Young-diagram inequalities for an SU(3) strip with three sites, one square and three pentagons per cell

For each n ∈ ℤ, the sites aₙ, bₙ and cₙ have three states (colours), P swaps two sites, and

H = Σₙ [P(aₙ, bₙ) + P(bₙ, aₙ₊₁) + P(aₙ, cₙ) + P(cₙ, aₙ₊₂) + P(cₙ, cₙ₊₁)].

Bound the ground-state energy per cell, e, in exact rationals.

Bounds and percentage ranges are rounded outwards (lower ends down, upper ends up). The gap and percentages come from the printed bounds.

Averaged over n, let x = ⟨P(aₙ, bₙ) + P(bₙ, aₙ₊₁)⟩/2, y = ⟨P(aₙ, cₙ) + P(cₙ, aₙ₊₂)⟩/2 and z = ⟨P(cₙ, cₙ₊₁)⟩, so that e = 2x + 2y + z. A block here is two groups of sites, with one coupling inside each and one between them. The sum P(A) of all swaps in a group equals Σ(column − row) over the boxes of its Young diagram, which has at most three rows and is written by row lengths. The swaps across are P(A; B) = P(A ∪ B) − P(A) − P(B), and α⊗β → γ gives the diagrams of A, B and A ∪ B. A block's lowest level, averaged over its images under the lattice's symmetries, is a linear inequality on the means, and a linear program combines these.

Single bonds give x ≥ −1, y ≥ −1 and z ≥ −1, so e ≥ −2 − 2 − 1 = −5. Such blocks of three gain nothing in x, y and z alone.

Blocks of four sites:
- P(b₁, b₂, c₂; a₂) is least for [21]⊗[1] → [211], at −2 − 0 = −2, so 2x + y ≥ −2 (the last optimum had −3).
- P(c₁, c₃; c₂, a₃) is least for [11]⊗[2] → [211], at −2 + 1 − 1 = −2, tied with [2]⊗[11] → [211] and [2]⊗[2] → [22], so y + z ≥ −1 (was −2).
Then e = (2x + y) + (y + z) ≥ −2 − 1 = −3. An optimal point is x = −1, y = 0, z = −1. Such blocks of five or six gain nothing in x, y and z alone.

Bring in the uncoupled p = ⟨P(aₙ, aₙ₊₁)⟩, which must cancel in the end:
- P(c₁, b₂, b₃, c₃; a₃) is least for [22]⊗[1] → [221], at −2 − 0 = −2, tied with [31]⊗[1] → [311], so x + y ≥ −1.
- P(c₁, a₂, b₂, b₃, c₃; a₃) is least for [32]⊗[1] → [321], at 0 − 2 = −2, tied with [41]⊗[1] → [411], so 2x + 2y + p ≥ −2.
- 2P(a₁, a₂; b₁) − P(a₁, a₂) is least for [11]⊗[1] → [111], at 2(−3 + 1) − (−1) = −3, tied with [2]⊗[1] → [21], so 4x − p ≥ −3.
Then e = (1/2)(x + y) + (1/4)(2x + 2y + p) + (1/4)(4x − p) + (y + z) ≥ −1/2 − 1/2 − 3/4 − 1 = −11/4 = −2.75. An optimal point is x = −3/4, y = −1/4, z = −3/4, p = 0.

All two-group blocks of up to six among nine consecutive sites (ordered a₁, b₁, c₁, a₂, …), with 16 unknowns, stay at −11/4. The uncoupled p was picked with hindsight, by trying subsets of the means in this program's certificate.

From above, take products of antisymmetrized blocks. A swap is −1 inside one, and between blocks its mean is the chance of equal colours. Periods of 1, 2, 3 and 4 cells were searched.
- Single sites, repeated every two cells: give colour 1 to a₁, a₂, colour 2 to b₁, c₁, b₂ and colour 3 to c₂. Then x = 0, y = 0 and z = 0, so e ≤ 0.
- Pairs, repeated every two cells: antisymmetrize a₁b₁ in colours {1, 2} and a₂b₂ in colours {1, 3}; give colour 2 to c₂ and colour 3 to c₁. Then x = (−2×1 + 2×1/4)/4 = −3/8, y = 0 and z = 0, so e ≤ −3/4 = −0.75.
- Up to three sites, repeated every cell: antisymmetrize a₁b₁c₁ in a singlet. Then x = (−1 + 1/3)/2 = −1/3, y = (−1 + 1/3)/2 = −1/3 and z = 1/3, so e ≤ −1.

Numerically, weighted clusters of 9 sites certify e ≥ −2.363 (0.6 s for the best cluster tried), and a matrix-product state of bond dimension 32 certifies e ≤ −2.063 (4 s). The gap between the rational bounds −11/4 and −1 is 1.75, about 47% of the best upper bound's depth below the infinite-temperature energy of 5/3. By the numerical bounds, the rational lower bound's own error is 22 to 40% of that gap.

The matrix-product state has x = −0.606, y = −0.221, z = −0.410 and p = 0.167 (uncertified). Its excess over −11/4, which includes its own error, is the sum of each inequality's slack times its multiplier:

inequality | slack | multiplier | product
x + y ≥ −1 | 0.173 | 1/2 | 0.087
2x + 2y + p ≥ −2 | 0.513 | 1/4 | 0.128
4x − p ≥ −3 | 0.409 | 1/4 | 0.102
y + z ≥ −1 | 0.369 | 1 | 0.369

These products, from the rounded means, add up to 0.686.